Stacking of close-packed layers, with J₁, J₂, J₃ and K

An infinite stack of close-packed layers has each layer in position A, B or C, unlike the one below. Let σᵢ = +1 if the step to layer i is A→B, B→C or C→A, and −1 otherwise. The energy is the sum over i of w = −J₁σᵢ₋₁σᵢ − J₂σᵢ₋₂σᵢ − J₃σᵢ₋₃σᵢ − Kσᵢ₋₅σᵢ₋₃σᵢ₋₂σᵢ. Bound the least energy per layer, E₀, over all sequences, for (J₁, J₂, J₃, K) = (2, −5, −4, −1), (1, −1, 1, −1) and (−1, −2, −1, −2).

Call a layer h if its two neighbours have the same position, and c otherwise. Then σ changes sign exactly at the h layers, so the letters fix every term. A sequence is a walk v → v′ on 16 states, the last four symbols, and w(x) is the cost of appending x. For any function u, u(v′) − u(v) telescopes, so E₀ ≥ min [w + u(v′) − u(v)] over all steps. Any cycle's mean cost is an upper bound, and the best u reaches the minimum mean cycle.

For (2, −5, −4, −1), no step is cheaper than appending c to ccch, so E₀ ≥ −2 − 5 − 4 − 1 = −12. Howard's policy iteration chooses one step p from each state, at first the cheapest. It keeps the best cycle, reroutes the states that miss it, and solves u(v) = w − (cycle mean) + u(v′) along p. The next round takes the steps of least w + u(v′). The table gives each round's p, after rerouting, and its u.

v | w(c) | w(h) | p₁ | u₁ | p₂ | u₂
cccc | 8 | −8 | h | −28/3 | h | −44/5
ccch | −12 | 12 | c | −20/3 | c | −32/5
cchc | 0 | 0 | c | 0 | h | 0
cchh | −4 | 4 | c | −8/3 | c | −8/5
chcc | 6 | −6 | h | −16/3 | h | −24/5
chch | −10 | 10 | c | −20/3 | c | −28/5
chhc | −2 | 2 | c | −4 | c | −16/5
chhh | −2 | 2 | c | 4/3 | c | 8/5
hccc | 6 | −6 | h | −22/3 | h | −34/5
hcch | −10 | 10 | c | −14/3 | c | −22/5
hchc | −2 | 2 | c | −2 | c | −6/5
hchh | −2 | 2 | c | −2/3 | c | 2/5
hhcc | 8 | −8 | h | −22/3 | h | −34/5
hhch | −12 | 12 | c | −26/3 | c | −38/5
hhhc | 0 | 0 | c | −2 | h | −2
hhhh | −4 | 4 | c | −2/3 | c | −2/5

Gaps are relative to the full range of the energy per layer, from the minimum to the maximum mean cycle, 68/5.
Round 1: repeating (chc) = 6H gives E₀ ≤ −16/3. A worst step, cchc → chch, gives E₀ ≥ −20/3, a gap of 9.8%.
Round 2: repeating (hcchc) = 15R gives E₀ ≤ −28/5. Take u = u₂. Then no excess Δ = w + u(v′) − u(v) + 28/5 is negative:

v | u | Δ(c) | Δ(h)
cccc | −44/5 | 68/5 | 0
ccch | −32/5 | 0 | 112/5
cchc | 0 | 4/5 | 0
cchh | −8/5 | 0 | 64/5
chcc | −24/5 | 48/5 | 0
chch | −28/5 | 0 | 108/5
chhc | −16/5 | 0 | 16/5
chhh | 8/5 | 0 | 28/5
hccc | −34/5 | 48/5 | 0
hcch | −22/5 | 0 | 92/5
hchc | −6/5 | 0 | 16/5
hchh | 2/5 | 0 | 44/5
hhcc | −34/5 | 68/5 | 0
hhch | −38/5 | 0 | 128/5
hhhc | −2 | 4/5 | 0
hhhh | −2/5 | 0 | 48/5

Δ vanishes along chch → hchc → chcc → hcch → cchc → chch, which repeats (cchch), the polytype 15R with layers ABCACBCABACABCB, so E₀ = (3J₂ + 3J₃ − J₁ − K)/5 = −28/5. No other cycle ties. A cheapest fault, …(cchch) cchcchch (cchch)…, pays 4/5 on cchc → chcc. Now vary K alone. As E₀ is concave, certificates at the crossings and limits (not shown) prove the whole table.

a ground state | E₀ | range
(cchh) = 12R | K | K ≤ −15/2
(cccchch) = 7H | (5K − 15)/7 | −15/2 ≤ K ≤ −4
(cchch) = 15R | (−29 − K)/5 | −4 ≤ K ≤ −2/3
(cch) = 6H | (−19 − 3K)/3 | K ≥ −2/3

For (1, −1, 1, −1), no step is cheaper than appending c to cchh, so E₀ ≥ −1 − 1 − 1 − 1 = −4.

v | w(c) | w(h) | p₁ | u₁ | p₂ | u₂ | p₃ | u₃
cccc | 0 | 0 | c | 0 | h | 2/3 | h | 0
ccch | −2 | 2 | c | −8 | c | 0 | c | −6/5
cchc | 2 | −2 | h | −6 | h | 4/3 | h | −2/5
cchh | −4 | 4 | c | −6 | c | −2 | c | −14/5
chcc | −2 | 2 | c | −4 | c | 4/3 | c | −8/5
chch | 0 | 0 | c | −4 | c | 8/3 | h | 2/5
chhc | 0 | 0 | c | −2 | h | 4/3 | h | 0
chhh | −2 | 2 | c | −10 | c | −2 | c | −14/5
hccc | −2 | 2 | c | −2 | h | 8/3 | c | −4/5
hcch | 0 | 0 | c | −6 | c | 2 | h | −8/5
hchc | 0 | 0 | c | −4 | c | 2 | c | −2/5
hchh | −2 | 2 | c | −4 | h | 2/3 | c | −4/5
hhcc | 0 | 0 | c | −2 | h | 8/3 | h | −2/5
hhch | −2 | 2 | c | −6 | c | 2/3 | c | −6/5
hhhc | 2 | −2 | h | −8 | h | −2/3 | h | −2
hhhh | −4 | 4 | c | −12 | c | −4 | c | −24/5

Gaps are relative to the full range, 26/5.
Round 1: repeating (c) = 3C gives E₀ ≤ 0. The worst step, cccc → ccch, gives E₀ ≥ −8, a gap of 154%.
Round 2: repeating (chccch) = 18R gives E₀ ≤ −2/3. A worst step, hccc → cccc, gives E₀ ≥ −2 + 2/3 − 8/3 = −4, a gap of 64%.
Round 3: repeating (hchhchcccc) = 30R gives E₀ ≤ −6/5. Take u = u₃. Then no excess Δ = w + u(v′) − u(v) + 6/5 is negative:

v | u | Δ(c) | Δ(h)
cccc | 0 | 6/5 | 0
ccch | −6/5 | 0 | 8/5
cchc | −2/5 | 2 | 0
cchh | −14/5 | 0 | 26/5
chcc | −8/5 | 0 | 16/5
chch | 2/5 | 2/5 | 0
chhc | 0 | 4/5 | 0
chhh | −14/5 | 0 | 6/5
hccc | −4/5 | 0 | 14/5
hcch | −8/5 | 12/5 | 0
hchc | −2/5 | 0 | 2
hchh | −4/5 | 0 | 6/5
hhcc | −2/5 | 4/5 | 0
hhch | −6/5 | 0 | 18/5
hhhc | −2 | 24/5 | 0
hhhh | −24/5 | 0 | 26/5

Δ vanishes along hhch → hchc → chcc → hccc → cccc → ccch → cchc → chch → hchh → chhc → hhch, which repeats (cccchchhch), the polytype 30R with layers ABCABCBABACABCABACACBCABCACBCB, so E₀ = (J₂ + 3K − J₁ − J₃)/5 = −6/5. No other cycle ties. A cheapest fault, …(cccchchhch) cccchchcccchchhch (cccchchhch)…, pays 2/5 on chch → hchc. Now vary K alone.

a ground state | E₀ | range
(cchh) = 12R | K | K ≤ −3/2
(cccchchhch) = 30R | (3K − 3)/5 | −3/2 ≤ K ≤ −1/2
(chchh) = 10H | (−5 − K)/5 | −1/2 ≤ K ≤ 0
(c) = 3C | −1 − K | K ≥ 0

For (−1, −2, −1, −2), no step is cheaper than appending h to cccc, so E₀ ≥ −1 − 2 − 1 − 2 = −6.

v | w(c) | w(h) | p₁ | u₁ | p₂ | u₂
cccc | 6 | −6 | h | −38/5 | h | 0
ccch | −4 | 4 | c | −14/5 | c | 4
cchc | 4 | −4 | h | 0 | h | 6
cchh | −2 | 2 | c | −16/5 | c | 6
chcc | 2 | −2 | h | 2/5 | c | 8
chch | 0 | 0 | c | 14/5 | h | 8
chhc | 0 | 0 | c | −12/5 | c | 6
chhh | 2 | −2 | h | −28/5 | h | 6
hccc | 2 | −2 | h | −18/5 | c | 4
hcch | 0 | 0 | c | 6/5 | c | 8
hchc | 0 | 0 | c | 8/5 | c | 10
hchh | 2 | −2 | h | −32/5 | h | 6
hhcc | 6 | −6 | h | −18/5 | h | 4
hhch | −4 | 4 | c | −6/5 | c | 8
hhhc | 4 | −4 | h | −4 | h | 6
hhhh | −2 | 2 | c | −24/5 | c | 6

Gaps are relative to the full range, 8.
Round 1: repeating (hcchc) = 15R gives E₀ ≤ −6/5. The worst step, chch → hchh, gives E₀ ≥ −32/5 − 14/5 = −46/5, a gap of 100%.
Round 2: repeating (hchhhhchcccc) = 36R gives E₀ ≤ −2. Take u = u₂. Then no excess Δ = w + u(v′) − u(v) + 2 is negative:

v | u | Δ(c) | Δ(h)
cccc | 0 | 8 | 0
ccch | 4 | 0 | 8
cchc | 6 | 8 | 0
cchh | 6 | 0 | 4
chcc | 8 | 0 | 0
chch | 8 | 4 | 0
chhc | 6 | 0 | 4
chhh | 6 | 4 | 0
hccc | 4 | 0 | 0
hcch | 8 | 0 | 0
hchc | 10 | 0 | 0
hchh | 6 | 4 | 0
hhcc | 4 | 8 | 0
hhch | 8 | 0 | 4
hhhc | 6 | 4 | 0
hhhh | 6 | 0 | 4

Δ vanishes along cchh → chhc → hhcc → hcch → cchh, which repeats (cchh), the polytype 12R with layers ABCACABCBCAB, so E₀ = K = −2. Other cycles, such as (chchhhh) = 14H, (cchchhhhch) = 10H, (ccchchhhhch) = 33R and (cccchchhhhch) = 36R, have no excess either. In all, 20 steps on 16 states lie on such cycles. The largest eigenvalue of their adjacency matrix is the root 1.1808 of x¹⁶ − x¹² − x⁹ − x⁶ − x⁴ + x + 1, whose logarithm, 0.166, is the residual entropy per layer. Now vary J₃ alone.

a ground state | E₀ | range
(cch) = 6H | (5 + 3J₃)/3 | J₃ ≤ −17/3
(cchch) = 15R | (3J₃ − 3)/5 | −17/3 ≤ J₃ ≤ −3
(cchchhhhch) = 10H | (J₃ − 9)/5 | −3 ≤ J₃ ≤ −1
(chchhhh) = 14H | (−15 − J₃)/7 | −1 ≤ J₃ ≤ 5/2
(chchh) = 10H | (−5 − 3J₃)/5 | 5/2 ≤ J₃ ≤ 5
(chh) = 9R | 1 − J₃ | J₃ ≥ 5